Bazley's bounds for two particles in a three-dimensional trap, with inverse-quartic repulsion

Two particles in ℝ³ have H = ½(p₁² + p₂² + r₁² + r₂²) + V in oscillator units, with V = 30/r⁴ at distance r. E is the lowest level with relative angular momentum 4 (as for bosons) and an unexcited centre of mass.

Bounds are rounded outwards (lower ones down, upper ones up). Gaps come from the printed numbers.

Write the state as f(r) times the free r⁴ exp(−r²/4). On f, H = 7 + K + V, and means ⟨…⟩ have the weight r¹⁰ exp(−r²/2). Here Krᵏ = k rᵏ − k(k + 9) rᵏ⁻², so Kr² = −22 + 2r². ⟨Krᵏ⟩ = 0 gives ⟨r⁻⁴⟩ = 1/63, ⟨r⁻²⟩ = 1/9, ⟨r²⟩ = 11, ⟨r⁴⟩ = 143, ⟨r⁶⟩ = 2145 and ⟨r⁸⟩ = 36465.

K has eigenfunctions f₀ = 1 and f₁ = 1 − (1/11)r², at 0 and 2, and ⟨f₁²⟩ = ⟨1 − (2/11)r² + (1/121)r⁴⟩ = 1 − 2 + 13/11 = 2/11. If P projects on the first n, Schwarz's inequality gives Bazley's V ≥ P(PV⁻¹P)⁻¹P. K plus this smaller operator is an n × n matrix with all other levels untouched, so its levels are lower bounds. V⁻¹ = r⁴/30 needs
⟨f₀|r⁴|f₀⟩ = ⟨r⁴⟩ = 143
⟨f₀|r⁴|f₁⟩ = ⟨r⁴ − (1/11)r⁶⟩ = 143 − 195 = −52
⟨f₁|r⁴|f₁⟩ = ⟨r⁴ − (2/11)r⁶ + (1/121)r⁸⟩ = 143 − 390 + 3315/11 = 598/11.
Normalized, V⁻¹ ≈ [[4.767, −4.065], [−4.065, 9.967]], which is inverted before rounding.
n = 1 gives the level 30/143 ≈ 0.210 < 2, so E − 7 ≥ 0.209.
For n = 2, inverting and adding K gives [[0.3217, 0.1312], [0.1312, 2.1538]], with lowest eigenvalue 1.23775 − √(0.91605² + 0.1312²) ≈ 0.312 < 4, so E − 7 ≥ 0.312.

From above, ⟨1/r⁴ − (1/11)/r²⟩ = 1/63 − 1/99 = 4/693 and ⟨1/r⁴ − (2/11)/r² + 1/121⟩ = 1/63 − 2/99 + 1/121 = 10/2541 give the Ritz matrix [[0.476, 0.406], [0.406, 2.649]], with lowest eigenvalue 1.5625 − √(1.0865² + 0.406²) ≈ 0.403. Here are the bounds on E − 7, with gaps relative to V's shift of this level, about 0.386.
n | lower | upper | gap
1 | 0.209 | 0.477 | 69%
2 | 0.312 | 0.403 | 24%
4 | 0.371 | 0.388 | 4.4%
8 | 0.3846 | 0.3859 | 0.34%
16 | 0.385740 | 0.385754 | 0.0036%
32 | 0.38575244 | 0.38575326 | 0.00021%
Inner projections and Rayleigh–Ritz on 16 powers of r, odd ones included (90 ms), give 0.385752991 ≤ E − 7 ≤ 0.385753019. Altogether 7.385752991 ≤ E ≤ 7.385753019.